The second S° level of three bosons on a centre of charge 6, by projecting the repulsion

Three identical spinless bosons of unit mass and charge −1 move around a fixed charge Z = 6. In the continuum and in atomic units, H = Σᵢ(pᵢ²/2 − 6/rᵢ) + Σᵢ<ⱼ 1/rᵢⱼ. The sector S° has L = 0 and odd parity, with multiplets at E₁ ≤ E₂ ≤ …. Enclose E₂.

Bounds and ranges are rounded outwards (lower ends down, upper ends up), with the blocks' levels rounded down. The shares kept and each step's gap come from the printed numbers.

Without repulsion the orbitals lie at −18/n², and S° begins with 2p3p4p and 2p3d4d at −7.625; 2p3p5p and 2p3d5d at −7.22. So E₂ ≥ −7.625. As Z → ∞ the second level becomes 94.5% 2p3d4d and 5.5% 2p3p4p. The hydrogenic Slater integrals of 2p3d4d, in units of Z, are F⁰ = 207677/1953125, F² = 14502/390625, G¹ = 0.03737, G³ = 0.02180 for 2p3d; F⁰ = 14233/236196, F² = 773/59049, G¹ = 19120/1594323, G³ = 3920/531441 for 2p4d; F⁰ = 0.05330, F² = 0.01800, F⁴ = 0.009452, G⁰ = 0.005230, G² = 0.007196, G⁴ = 0.005864 for 3d4d.

For a projector P on pair functions, Cauchy–Schwarz gives 1/r₁₂ ≥ P(P r₁₂ P)⁻¹P (Bazley). With a single function this replaces ⟨1/r₁₂⟩ by 1/⟨r₁₂⟩. At Z = 6 the three pairs of 2p3d4d S° are:
pair | number | ⟨1/r₁₂⟩ | ⟨r₁₂⟩ | share kept
2p3d D° | 1 | F⁰ − F²/5 − G¹/5 + 3G³/35 = 0.5598 | 2.025 | 88%
2p4d D° | 1 | F⁰ − F²/5 − G¹/5 + 3G³/35 = 0.3352 | 3.632 | 82%
3d4d Pᵉ | 1 | F⁰ + F²/7 − 4F⁴/21 − G⁰ − G²/7 + 4G⁴/21 = 0.2936 | 3.940 | 86%
Summed over pairs, that keeps 1.02 of a repulsion of 1.19. With 2p3p4p mixed in, the first-order repulsion is 0.19964Z = 1.20.

Let P cover all pairs from 2p–4p, 3d–4d, so that a boson outside this set feels no repulsion. Lower all omitted orbitals of each l to the first of them, written for instance ≥5p (Fox). This comparison Hamiltonian splits into blocks. The inner block, with all three in the set, has four states, starting at −6.6896 and −6.5543. The others have infinitely degenerate levels. Here are the lowest few, one for each symmetry of the core, which is named by its largest component:
2p3p Pᵉ + ≥5p: −6.0534 − 18/25 ≥ −6.7734
2p + ≥4f, ≥4f: −4.5000 − 18/16 − 18/16 ≥ −6.7500
2p3d D° + ≥5d: −5.9906 − 18/25 ≥ −6.7106
3d4d Fᵉ + ≥4f: −2.8750 − 18/16 ≥ −4.0000
The first undercuts −6.5543, so E₂ ≥ −6.7734.

Next we add hydrogenic shells or compact orbitals r^(l+j) exp(−3.6r), j = 0, 1, …, whose one-boson levels are also replaced by lower bounds. Compact (1,1) means one s and one p in all. At each step E₂ lies above the lesser of the two block columns, and below full CI in the same orbitals, all verified in interval arithmetic. Gaps are relative to 1.0961, the best CI energy's rise above −7.625, and times leave out the integrals and the other moves.
step | added | states | inner block's second level | lowest other block | CI | gap | seconds | other moves tried, and their gaps
1 | 2p–4p, 3d–4d | 4 | −6.5543 | Pᵉ + ≥5p at −6.7734 | −6.4304 | 31% | 0.04 | –
2 | 5p, 5d, 4f | 19 | −6.5646 | Pᵉ + ≥6p at −6.5499 | −6.5208 | 4.0% | 0.02 | –
3 | 6p, 6d | 46 | −6.5626 | Pᵉ + ≥7p at −6.4157 | −6.5221 | 3.7% | 0.05 | compact (1,1): 3.8%
4 | compact (1,1) | 62 | −6.5611 | Pᵉ + ≥7p at −6.4097 | −6.5223 | 3.5% | 0.02 | 7p, 7d: 3.5%
5 | compact (2,2,1) | 115 | −6.5509 | Pᵉ + ≥7p at −6.4022 | −6.5241 | 2.4% | 0.03 | 7p, 7d: 3.4%
6 | compact (3,3,2,1) | 214 | −6.5371 | Pᵉ + ≥7p at −6.4011 | −6.5264 | 0.98% | 0.06 | 7p, 7d: 2.4%; 5f: 1.8%
7 | compact (5,4,3,2) | 364 | −6.5334 | Pᵉ + ≥7p at −6.4005 | −6.5276 | 0.53% | 0.2 | 7p, 7d: 0.96%; 5f: 0.63%
8 | compact (7,6,5,4,3) | 1044 | −6.5304 | Pᵉ + ≥7p at −6.4002 | −6.5287 | 0.16% | 0.2 | 7p, 7d: 0.52%; 5f: 0.36%
9 | 5f | 1175 | −6.5302 | Pᵉ + ≥7p at −6.4002 | −6.5289 | 0.12% | 0.2 | 7p, 7d: 0.16%
10 | 7p, 7d | 1464 | −6.5302 | Pᵉ + ≥8p at −6.3141 | −6.5289 | 0.12% | 0.2 | –
Step 2 moves the limiting block's ≥5p to ≥6p, worth 18(1/25 − 1/36) = 0.220, and the bound, now set by the inner block, gains 0.2088. Thus −6.5302 ≤ E₂ ≤ −6.5289, from step 10.

These diagnostics are uncertified, and use unrounded values. The last CI state's repulsion of 0.989 comes mainly from the pair symmetries below. The fourth column is the share that the projection misses in each step's own CI state. The last is how far the second inner level, whichever state that then is, falls if this symmetry's repulsion is dropped.
symmetry | pairs | repulsion | missed at steps 1–10 | fall
D° | 1.87 | 0.714 | 10%, 4.0%, 3.6%, 3.5%, 1.8%, 0.34%, 0.24%, 0.053%, 0.052%, 0.052% | 0.499
Pᵉ | 1.12 | 0.274 | 11%, 4.2%, 4.2%, 4.0%, 3.7%, 2.1%, 1.1%, 0.33%, 0.26%, 0.26% | 0.690
In all 0.0011 is missed, 66% of it in Pᵉ pairs, against a last gap of 0.0013. Traces aside, the CI state (in brackets, the inner block's) has 1.125 (1.124) p, 1.871 (1.873) d and 0.004 (0.003) f bosons, and in unscreened orbitals it includes 74% (74%) 2p3d4d, 18% (18%) 2p3d5d, 3.8% (3.8%) 2p3p4p and 2.4% (2.4%) 2p3p5p.

Only a core of unnatural parity couples with a free boson to S°. The S° continuum starts at the lowest Pᵉ level of two bosons, which a separate calculation puts in [−6.0328, −6.0327]. So E₂ is bound by 0.4961 to 0.4975. Step 10's other eigenvalues put E₁ in [−6.6641, −6.6638]. With the inner block's next level in place of its second, the lower bound on E₃ first clears −6.5289 at step 3, with −6.4327, and reaches −6.4123 at step 9, which proves E₃ − E₂ ≥ 0.1166.

Beyond first order, Δ = E₂ + (61/288)Z² − 0.19964Z lies in [−0.1031, −0.1017]. Projection and CI at other charges give:
Z = 4 (2p–9p, 3d–8d, 4f–5f + 25 compact): E₂ in [−2.69724, −2.69687], Δ in [−0.10692, −0.10654]
Z = 10 (2p–7p, 3d–7d, 4f–5f + 25 compact): E₂ in [−19.2867, −19.2843], Δ in [−0.1026, −0.1001]